A three-state model of the dipole moment μ_y of 1-methylimidazole, bounded by hand

1-Methylimidazole, C₄H₆N₂, has the SMILES Cn1ccnc1, whose order numbers its heavy atoms. Its heavy atoms are held planar, with these (x, y, z) in Å and their images under x → −x: C1 (0, 0.21, 1.68), N2 (0, 0.10, 0.23), C3 (0, −1.06, −0.52), C4 (0, −0.66, −1.83), N5 (0, 0.72, −1.92), C6 (0, 1.14, −0.67), H on C1 (−0.89, 0.74, 2.03), H on C1 (0, −0.79, 2.11). The other hydrogens lie on the outer bisectors, with C–H = 1.09 Å. π means odd in x. Take the Coulomb Hamiltonian Ĥ of 8 π electrons (36 more are frozen) in 7 orbitals: π₁² π₂² π₃² π₄² of Hartree–Fock (RHF) in cc-pVDZ, and the 3 virtual π combinations closest to the STO-3G space. A is the dipole moment μ_y, Σqy over all charges q, about the centre of nuclear charge (in D).

Keep only the RHF determinant Φ and the normalized parts π₄² → π₅² of ĤΦ and π₄ → π₅ of AΦ. In that order, rounding defines a finite model. With rows separated by semicolons, the energy above Φ's, in 0.01 Eh, is
H = [0, 7, 0; 7, 72, −3; 0, −3, 39],
and A = −0.858 + 0.1B, with
B = [0, 0, 37; 0, −56, 37; 37, 37, −28].
Enclose ⟨B⟩ in the lowest eigenvector ψ of H, whose eigenvalue is E₀. Bounds are rounded outwards.

The bounds on s² and 2sΔ, and the second proof's energy U, are rounded up before they are used. Widths and the percentage come from the printed numbers.

Without its first row and column, H has Gershgorin discs that start at 72 − 3 = 69 and 39 − 3 = 36. By interlacing, its second eigenvalue is at least β = 36. The discs of B give −102 ≤ B ≤ 46. A trial vector with mean energy U and variance σ² is within an angle of ψ whose sine s obeys s² ≤ σ²/(σ² + (β − U)²). If B has mean b and variance Δ² in it, splitting ψ along and across it gives b − 2sΔ − s²(b + 102) ≤ ⟨B⟩ ≤ b + 2sΔ + s²(46 − b).

Φ itself has U = b = 0, σ² = 7² = 49 and Δ² = 37² = 1369. So s² ≤ 49/(49 + 36²) ≈ 0.0365, 2sΔ ≤ 14.2, and ⟨B⟩ lies in [−18, 16].

First-order perturbation theory gives (1, −7/72, 0/39), and 20 times that rounds to v = (20, −2, 0). Then v·v = 404, Hv = (−14, −4, 6) and Bv = (0, 112, 666), so U = −272/404 ≈ −0.673267, σ² = 248/404 − U² ≈ 0.16057, b = −224/404 ≈ −0.554 and Δ² = 456100/404 − b² ≈ 1129. So s² ≤ 0.16057/(0.16057 + 36.673²) ≈ 0.000120, 2sΔ ≤ 0.737, and ⟨B⟩ lies in [−1.4, 0.2].

Correcting each entry but the first by its residual over H_ii − U gives (20, −2 + 5.3/72.7, −6/39.7), and 5 times that rounds to v = (100, −10, −1). Then v·v = 10101, Hv = (−70, −17, −9) and Bv = (−37, 523, 3358), so U = −6821/10101 ≈ −0.6752797, σ² = 5270/10101 − U² ≈ 0.065728, b = −12288/10101 ≈ −1.217 and Δ² = 11551062/10101 − b² ≈ 1142. So s² ≤ 0.065728/(0.065728 + 36.675²) ≈ 4.89×10⁻⁵, 2sΔ ≤ 0.473, and ⟨B⟩ lies in [−1.70, −0.74].

Correcting each entry but the first by its residual over H_ii − U gives (100, −10 + 23.8/72.7, −1 + 9.7/39.7), and 5 times that rounds to v = (500, −48, −4). Then v·v = 252320, Hv = (−336, 56, −12) and Bv = (−148, 2540, 16836), so U = −170640/252320 ≈ −0.67628408, σ² = 116176/252320 − U² ≈ 0.0030710, b = −263264/252320 ≈ −1.043 and Δ² = 289924400/252320 − b² ≈ 1148. So s² ≤ 0.0030710/(0.0030710 + 36.676²) ≈ 2.29×10⁻⁶, 2sΔ ≤ 0.103, and ⟨B⟩ lies in [−1.15, −0.94].

A second proof needs no gap. If H + λB − L is positive, its mean in ψ gives λ⟨B⟩ ≥ L − E₀ ≥ L − U, with U = −0.67628 from the last v. Each L is just under the lowest eigenvalue of H + λB, found numerically, at the best of 12 round λ of each sign. For λ = 0.001 and L = −0.67737 that matrix is [0.67737, 7, 0.037; 7, 72.62137, −2.963; 0.037, −2.963, 39.64937]. Eliminating from the last row up, exactly but shown rounded, leaves [0.677335, 7.002765; 7.002765, 72.399945], and finally 0.677335 − 7.002765²/72.399945 ≈ 5×10⁻⁶. All pivots are positive, so ⟨B⟩ ≥ (−0.67737 + 0.67628)/0.001 = −1.09.

For λ = −0.002 and L = −0.67445 that matrix is [0.67445, 7, −0.074; 7, 72.78645, −3.074; −0.074, −3.074, 39.73045]. Eliminating from the last row up, exactly but shown rounded, leaves [0.674312, 6.994275; 6.994275, 72.54861], and finally 0.674312 − 6.994275²/72.54861 ≈ 7×10⁻⁶. All pivots are positive, so ⟨B⟩ ≤ (−0.67445 + 0.67628)/(−0.002) = −0.915.

The second proof's interval is 1.2 times narrower than the first proof's best. Together they put ⟨B⟩ in [−1.09, −0.94], and this model's ⟨A⟩ in [−0.967, −0.952] D. Diagonalization (uncertified) gives E₀ = −0.67633, a second eigenvalue of 38.7 against β = 36, and ⟨B⟩ = −1.003, of whose size the width is 15%. With all ¹A′ states of these orbitals, ⟨A⟩ would be −0.90; the bounds cover neither the truncation nor the rounding.